Is the CCSD density matrix that of any state? HAsNH with its H1–N–As–H2 dihedral at 90°, (6e, 6o)

The model geometry is planar Cs, with these bond lengths in Å: As–N 1.71; N–H1 1.03; As–H2 1.54. Angles: H1–N–As 107°, H2–As–N 97°. Dihedral: H1–N–As–H2 180°. From there the two halves turn rigidly about As–N, until the dihedral H1–N–As–H2 is 90°. H is the Coulomb Hamiltonian of 6 electrons in the 6 natural orbitals of a singlet CASSCF/cc-pVDZ solution, with 18 inner orbitals kept full. This finite model is defined by its integrals in double precision, and its lower bounds say nothing about the continuum.

Orbitals (main atomic weights):
1: σ(As–H2); H2 1s 46%, As 4p 44%
2: σ(As–N); N 2p 59%, As 4p 33%
3: π(As–N); N 2p 54%, As 4p 33%
4: π*(As–N); As 4p 60%, N 2p 33%
5: σ*(As–N, As–H2); As 4p 54%, N 2p 19%
6: σ*(As–N, As–H2); As 4p 35%, H2 1s 31%

The determinant Φ with occupations |222000⟩ lies at −2289.6368 hartree. E is H's lowest singlet eigenvalue, in millihartree (mEh) from there, and −E will be called the correlation energy. Which positivity conditions do the CCSD moments break, and does that take the CCSD energy below E?

Energy bounds are rounded outwards (lower ones down, upper ones up), and the Hartree–Fock, MP2, CCSD and CCSD(T) energies towards E. The bounds' gaps, and the percentages that follow, come from the printed numbers.

⟨H⟩ is linear in the one- and two-electron density matrices (the moments), so its minimum under conditions that every state obeys is a lower bound, here certified in interval arithmetic. The minimizing moments are called the optimum. With annihilators a, occupations n = a†a and their total N, ⟨B†B⟩ ≥ 0 for any linear combination B of monomials aa (D), a†a† (Q) or a†a (G). For aaa (T1) or a†aa (T2), the three-electron terms cancel in ⟨B†B + BB†⟩ ≥ 0. The moments are spin-invariant, and obey the sum rules ⟨X(N − 6)⟩ = ⟨XS_z⟩ = 0 for X = 1 or a†a.

Full CI (175 singlet functions) gives a state Ψ with the leading weights |222000⟩ 0.896, |220200⟩ 0.064, |211110⟩ 0.010, |022002⟩ 0.0049, |022011⟩ 0.0035, |202020⟩ 0.0035. Ψ proves E ≤ −95.099 and is numerically exact, so a lower bound's gap to that is its own slack. MP2, CCSD (iterated from the CISD amplitudes) and CCSD(T) are floating-point values for the same H, on the restricted Hartree–Fock solution that Φ relaxes to. Its HOMO–LUMO gap is 0.44 hartree. In mEh from Φ, it lies at −2.244, MP2 at −70.474, CCSD at −93.545 and CCSD(T) at −94.539.

The CCSD moments are symmetrized matrix elements between its left (Λ) and right states. They obey the sum rules and give its energy, but since the two states differ, squares need not be positive. Like the optima, they are uncertified. In this selection, n with no arrow counts both spins, and S is an orbital's spin.
rounded mean of | Ψ | CCSD | DQG+T1+T2 | DQG
n₁ | 1.972 | 1.972 | 1.971 | 1.969
n₂ | 1.968 | 1.970 | 1.967 | 1.962
n₃ | 1.848 | 1.856 | 1.848 | 1.837
n₄ | 0.151 | 0.143 | 0.151 | 0.164
n₅ | 0.033 | 0.031 | 0.034 | 0.037
n₆ | 0.028 | 0.028 | 0.029 | 0.031
a†₄↑a†₄↓a₃↓a₃↑ | −0.246 | −0.242 | −0.246 | −0.256
a†₆↑a†₆↓a₁↓a₁↑ | −0.073 | −0.073 | −0.073 | −0.081
a†₅↑a†₅↓a₂↓a₂↑ | −0.063 | −0.062 | −0.064 | −0.068
S₃·S₄ | −0.008 | −0.008 | −0.008 | −0.005
S₂·S₅ | −0.007 | −0.006 | −0.007 | −0.009

An eigenvalue is the least value of a condition's mean square over B with coefficients of norm 1. For the CCSD moments:
condition | eigenvalue | its operator B
D | −0.00024 | 0.63 a₄↓a₄↑ − 0.58 a₅↓a₅↑ − 0.30 a₆↓a₆↑ + 0.25 a₆↓a₅↑ − 0.25 a₆↑a₅↓ + …
Q | −0.00024 | 0.71 a†₂↑a†₂↓ − 0.55 a†₃↑a†₃↓ − 0.21 a†₁↑a†₃↓ + 0.21 a†₁↓a†₃↑ − 0.17 a†₁↑a†₂↓ + …
G | −0.00025 | 0.41 a†₂↑a₅↑ − 0.41 a†₂↓a₅↓ + 0.38 a†₃↑a₄↑ − 0.38 a†₃↓a₄↓ − 0.29 a†₂↑a₆↑ + …
T1 | −0.00004 | 0.60 a₄↓a₄↑a₂↑ + 0.43 a₅↑a₄↓a₃↑ − 0.37 a₅↑a₄↑a₃↓ − 0.25 a₆↑a₄↓a₃↑ + 0.17 a₆↑a₄↑a₃↓ + …
T2 | −0.00080 | 0.48 n₄↓a₃↑ + 0.44 n₄↑a₃↑ − 0.31 a†₃↓a₄↓a₄↑ − 0.23 n₃↓a₃↑ + 0.20 n₅↑a₃↑ + …

CCSD violates D, for example on orbitals 1 [σ(As–H2)], 2 [σ(As–N)], 3 [π(As–N)], 4 [π*(As–N)] and 5 [σ*(As–N, As–H2)]. Take B₁ = a₂↑a₁↑, B₂ = a₃↑a₂↑ and B₃ = a₅↑a₄↑.
rounded mean of | Ψ | CCSD
B₁†B₁ = n₁↑n₂↑ | 0.970059 | 0.970871
B₂†B₂ = n₂↑n₃↑ | 0.911103 | 0.914352
B₃†B₃ = n₄↑n₅↑ | 0.002926 | 0.001288
B₁†B₂ = −n₂↑a†₁↑a₃↑ | −0.000330 | −0.000190
B₁†B₃ = a†₁↑a†₂↑a₅↑a₄↑ | 0.005067 | 0.005074
B₂†B₃ = a†₂↑a†₃↑a₅↑a₄↑ | −0.036387 | −0.034344
For B = B₁ − 5B₂ − 126B₃, the last column gives ⟨B†B⟩ = 0.970871 + 25×0.914352 + 15876×0.001288 + 10×0.000190 − 252×0.005074 − 1260×0.034344 = −0.272229, against 23.079606 in Ψ.

CCSD violates Q, for example on orbitals 2 [σ(As–N)], 3 [π(As–N)], 4 [π*(As–N)] and 5, 6 [σ*(As–N, As–H2)]. Take B₁ = a†₄↑a†₆↑, B₂ = a†₄↑a†₅↑ and B₃ = a†₂↑a†₃↑.
rounded mean of | Ψ | CCSD
B₁†B₁ = (1−n₄↑)(1−n₆↑) = 1 − n₄↑ − n₆↑ + n₄↑n₆↑ | 0.911746 | 0.914744
B₂†B₂ = (1−n₄↑)(1−n₅↑) = 1 − n₄↑ − n₅↑ + n₄↑n₅↑ | 0.910763 | 0.913908
B₃†B₃ = (1−n₂↑)(1−n₃↑) = 1 − n₂↑ − n₃↑ + n₂↑n₃↑ | 0.003266 | 0.001556
B₁†B₂ = −(1 − n₄↑)a†₅↑a₆↑ | −0.000911 | −0.001044
B₁†B₃ = a₆↑a₄↑a†₂↑a†₃↑ = a†₂↑a†₃↑a₆↑a₄↑ | 0.016815 | 0.016204
B₂†B₃ = a₅↑a₄↑a†₂↑a†₃↑ = a†₂↑a†₃↑a₅↑a₄↑ | −0.036387 | −0.034344
For B = B₁ − 2B₂ − 51B₃, the last column gives ⟨B†B⟩ = 0.914744 + 4×0.913908 + 2601×0.001556 + 4×0.001044 − 102×0.016204 − 204×0.034344 = −0.037276, against 3.915230 in Ψ.

The lower bounds L are:
conditions | L | gap over −E | seconds
DQ | −272.969 | 187% | 0.05
DQG | −100.068 | 5.2% | 0.09
DQG+T1 | −96.605 | 1.6% | 0.2
DQG+T1+T2 | −95.280 | 0.19% | 1.2
Each comes with an identity ⟨H⟩ − L = a sum of squares, which holds for any moments that obey the sum rules. Split by condition, the certificates found give, in mEh:
certificate | moments | D | Q | G | T1 | T2 | rounding | ⟨H⟩ − L
DQ | Ψ | 88.293 | 89.576 | – | – | – | 0.001 | 177.870
DQ | CCSD | 85.718 | 93.706 | – | – | – | 0.000 | 179.424
DQG | Ψ | 0.619 | 0.436 | 3.914 | – | – | 0.000 | 4.969
DQG | CCSD | 0.618 | 0.532 | 5.374 | – | – | −0.001 | 6.523
DQG+T1 | Ψ | 0.102 | 0.165 | 0.895 | 0.343 | – | 0.001 | 1.506
DQG+T1 | CCSD | 0.000 | 0.172 | 2.476 | 0.413 | – | −0.001 | 3.060
DQG+T1+T2 | Ψ | 0.001 | 0.002 | 0.075 | 0.009 | 0.094 | 0.000 | 0.181
DQG+T1+T2 | CCSD | 0.008 | 0.005 | 0.316 | 0.057 | 1.349 | 0.000 | 1.735

CCSD is at least 1.554 mEh above E (about 1.6% of −E), although no state has its moments. CCSD(T) is at least 0.560 mEh above E (about 0.59% of −E). MP2 is at least 24.625 mEh above E (about 26% of −E).